One- and two-photon Jaynes–Cummings model with a Stark term: bounds on ⟨σz⟩

A doublet (σz = ±1, σ₊ = σ₋† = |↑⟩⟨↓|) couples to an untruncated oscillator a. In units of a's quantum,
H = a†a + 0.25σz + 0.1σz a†a + 0.25(a²σ₊ + a†²σ₋) + 0.8(aσ₊ + a†σ₋).
Enclose ⟨σz⟩ in the lowest of the states that H connects to |1,↓⟩ (one quantum).

Bounds are rounded outwards (lower ones down, upper ones up), and pivots are rounded down. Widths come from the printed numbers.

a²σ₊ annihilates |1,↓⟩, and aσ₊ and a†²σ₋ alternately generate |1,↓⟩, |0,↑⟩, |2,↓⟩, |1,↑⟩, |3,↓⟩, …. In this chain d(n) = ⟨n|H|n⟩ and β(n) = ⟨n−1|H|n⟩², counting sites from 0.
|j+1,↓⟩: d(2j) = (j+1) − 0.25 − 0.1(j+1) = 0.9j + 0.65, β(2j) = 0.0625j(j+1).
|j,↑⟩: d(2j+1) = j + 0.25 + 0.1j = 1.1j + 0.25, β(2j+1) = 0.64(j+1).
Thus d = 0.65, 0.25, 1.55, 1.35, 2.45, 2.45, 3.35, 3.55, … and β = 0, 0.64, 0.125, 1.28, 0.375, 1.92, 0.75, 2.56, ….

The lowest state is a trial state for H + εσz, whose lowest level therefore obeys E(ε) ≤ E(0) + ε⟨σz⟩. So E(0) is needed from above, and E(±ε) from below. The state ψ = (73, −100, 29, −21, 6, −3) has Σψ² = 16656 and Σdψ² = 3463.85 + 2500 + 1303.55 + 595.35 + 88.2 + 22.05 = 7973, and the links subtract 2(7300√0.64 + 2900√0.125 + 609√1.28 + 126√0.375 + 18√1.92) ≥ 15312.8, so ⟨H⟩ ≤ (7973 − 15312.8)/16656 ≤ −0.4406. Its own value of σz, (−5329 + 10000 − 841 + 441 − 36 + 9)/16656 ≈ 0.255, is no bound.

For ε = 0.05, d(2j) = 0.9j + 0.6 and d(2j+1) = 1.1j + 0.3. For any weight q > 0, a link can lower the energy by at most qψ(n)² + (β/q)ψ(n−1)², by a completed square. So H ≥ diag R, with R(n) = d(n) − q(n) − β(n+1)/q(n+1) and q(0) = 0. The weights q(2j) = 0.5(j+1) and q(2j+1) = 0.5(j+1) give, for n ≥ 1,
R(2j) = 0.9j + 0.6 − 0.5(j+1) − 1.28 = 0.4j − 1.18,
R(2j+1) = 1.1j + 0.3 − 0.5(j+1) − 0.125(j+1) = 0.475j − 0.325.
Beyond site 5, R(n) ≥ R(6) = 0.02 ≥ x = −0.4299, so there the pivots of H − x, eliminated inwards by p(n) = d(n) − x − β(n+1)/p(n+1), are at least q(n). From q(6) = 2, rounding down:
p(5): 2.9299 − 0.75/2 → 2.5549
p(4): 2.8299 − 1.92/2.5549 → 2.0784
p(3): 1.8299 − 0.375/2.0784 → 1.6494
p(2): 1.9299 − 1.28/1.6494 → 1.1538
p(1): 0.7299 − 0.125/1.1538 → 0.6215
p(0): 1.0299 − 0.64/0.6215 → 0.0001
All are positive, so E(0.05) ≥ −0.4299.

For ε = −0.05, d(2j) = 0.9j + 0.7 and d(2j+1) = 1.1j + 0.2. The same q gives R(2j) = 0.4j − 1.08 and R(2j+1) = 0.475j − 0.425. Beyond site 5, R(n) ≥ R(6) = 0.12 ≥ x = −0.4548, and from q(6) = 2:
p(5): 2.8548 − 0.75/2 → 2.4798
p(4): 2.9548 − 1.92/2.4798 → 2.1805
p(3): 1.7548 − 0.375/2.1805 → 1.5828
p(2): 2.0548 − 1.28/1.5828 → 1.2461
p(1): 0.6548 − 0.125/1.2461 → 0.5544
p(0): 1.1548 − 0.64/0.5544 → 0.0003
So E(−0.05) ≥ −0.4548.

Hence ⟨σz⟩ ≥ (−0.4299 + 0.4406)/0.05 = 0.214 and ⟨σz⟩ ≤ (−0.4406 + 0.4548)/0.05 = 0.284. With more digits in the energies:
last site kept | ε | lower | upper | width/range of σz
2 | ±0.1 | −0.57 | 0.89 | 0.73
2 | ±0.01 | −6.6 | 6.9 | 6.8
2 | ±0.001 | −67 | 68 | 68
5 | ±0.1 | 0.19 | 0.30 | 0.055
5 | ±0.01 | 0.223 | 0.274 | 0.026
5 | ±0.001 | 0.04 | 0.45 | 0.21
11 | ±0.1 | 0.19 | 0.30 | 0.055
11 | ±0.01 | 0.243 | 0.254 | 0.0055
11 | ±0.001 | 0.2479 | 0.2490 | 5.5e-4

The curvature −E″(0) ≈ 1.0 adds about 1.0|ε| to the width at small ε, while errors in the energies are divided by |ε|. From the row with last site 11 and ε = ±0.001, 0.2479 ≤ ⟨σz⟩ ≤ 0.2490.